Gap of an XYZ ferromagnet at its factorizing field on the checkerboard lattice

Spins ½ sit on the checkerboard lattice (each site has 4 axial bonds and 2 diagonal bonds). H sums a term h over the bonds: P + 3Q on axial bonds and P + Q on diagonal bonds, where P projects on 2|↑↑⟩ − 3|↓↓⟩ and Q on the singlet. Bound the least nonzero level Δ in the limit of large tori.

All bounds are rounded outwards (lower ones down, upper ones up). The percentage width comes from the printed bounds.

In Pauli matrices, h = 1 − (51/52)XX′ − (27/52)YY′ − (1/2)ZZ′ − (5/52)(Z + Z′) on axial bonds and h = 1/2 − (25/52)XX′ − (1/52)YY′ − (5/52)(Z + Z′) on diagonal bonds. The two uniform products of |↑⟩ ± (√6/3)|↓⟩ have zero energy, and overlap by 1/5 per site.

Upper bounds. Call one ground state's spin 0 and the orthogonal spin 1. Then h on axial bonds gives 01 the energy 51/26 and 11 the energy 1/13, with amplitude −27/26 for 01 ↔ 10 and −√6/13 for 01 ↔ 11; h on diagonal bonds gives 01 the energy 25/26 and 11 the energy 1/13, with amplitude −1/26 for 01 ↔ 10 and −√6/13 for 01 ↔ 11. Waves of a few flips become orthogonal to both ground states on large tori. One flip spread evenly over all sites costs 4 × 12/13 + 2 × 12/13 = 72/13. The normalized uniform waves of one flip, two on axial bonds and two on diagonal bonds have the matrix [[72/13,−4√3/13,−2√6/13], [−4√3/13,203/13,−27√2/13], [−2√6/13,−27√2/13,230/13]], whose lowest level gives Δ ≤ 5.49. Bloch waves of all configurations within 1, 2 moves of one flip (8, 46 per cell, 0.05 s) give 5.49, 5.48, and 99.1% of the best one's weight is on single flips. Allowing up to 4 moves gains nothing in the first 3 digits.

Lower bounds come from H² ≥ γH. In H², products of disjoint bonds are ≥ 0, and adjacent ones obey {h,h′} ≥ −c(h + h′), with c set by the worse parity sector of three spins:
axial then axial, on ↓↑↑, ↑↓↑, ↑↑↓, ↓↓↓: h + h′ = [[47,−39,0,−12], [−39,78,−39,0], [0,−39,47,−12], [−12,0,−12,36]]/26, {h,h′} = [[624,−1833,1665,−684], [−1833,3042,−1833,936], [1665,−1833,624,−684], [−684,936,−684,648]]/676, c = 0.8519 ≤ 0.852
axial then diagonal, on ↓↑↑, ↑↓↑, ↑↑↓, ↓↓↓: h + h′ = [[47,−39,0,−12], [−39,52,−13,0], [0,−13,21,−12], [−12,0,−12,36]]/26, {h,h′} = [[624,−819,651,−684], [−819,1014,−611,624], [651,−611,208,−372], [−684,624,−372,648]]/676, c = 0.3540 ≤ 0.354
diagonal then diagonal, on ↑↑↑, ↓↓↑, ↓↑↓, ↑↓↓: h + h′ = [[16,−12,0,−12], [−12,31,−13,0], [0,−13,26,−13], [−12,0,−13,31]]/26, {h,h′} = [[128,−252,312,−252], [−252,468,−403,313], [312,−403,338,−403], [−252,313,−403,468]]/676, c = 5/26
Also h ≤ h² ≤ 3h on axial bonds and h² = h on diagonal bonds. So the weakest bonds, the axial ones, are left with γ = 1 − 4 × 0.354 − 6 × 0.852 ≈ −5.5, which proves nothing.

Knabe's argument squares the star of bonds at each site, which counts each adjacent pair once and each h² twice. The star of 6 has gap ≥ 0.953. Then the weakest bonds, the axial ones, are left with γ = 0.953 + 0.953 − 3 ≈ −1.1, which proves nothing.
The triangles of bonds have gap 21/13. Square each instead, correct the count of h², and pay c for the adjacent pairs left over. Then the weakest bonds, the axial ones, are left with γ = 2 × 21/13 − 3 − 2 × 0.354 − 4 × 0.852 ≈ −3.9, which proves nothing.

A semidefinite program instead splits H² − γH, sharing out its nearby products and each P and Q among clusters so that every cluster's operator is ≥ 0:
clusters added | shapes so far | unknown weights | Δ ≥ | seconds
three connected sites | 5 | 14 | 0.532 | 0.05
a site with its neighbours and all their mutual bonds | 6 | 44 | 3.33 | 0.3
loops of 3, 4 and 8 sites | 8 | 58 | 4.75 | 0.9
all connected sets of 4 | 23 | 198 | 4.76 | 1
all connected sets of 5 | 78 | 1101 | 5.36 | 5
Without the products of disjoint bonds, the last row would give 2.68.

So 5.36 ≤ Δ ≤ 5.48, a width of 2.2% of the upper bound.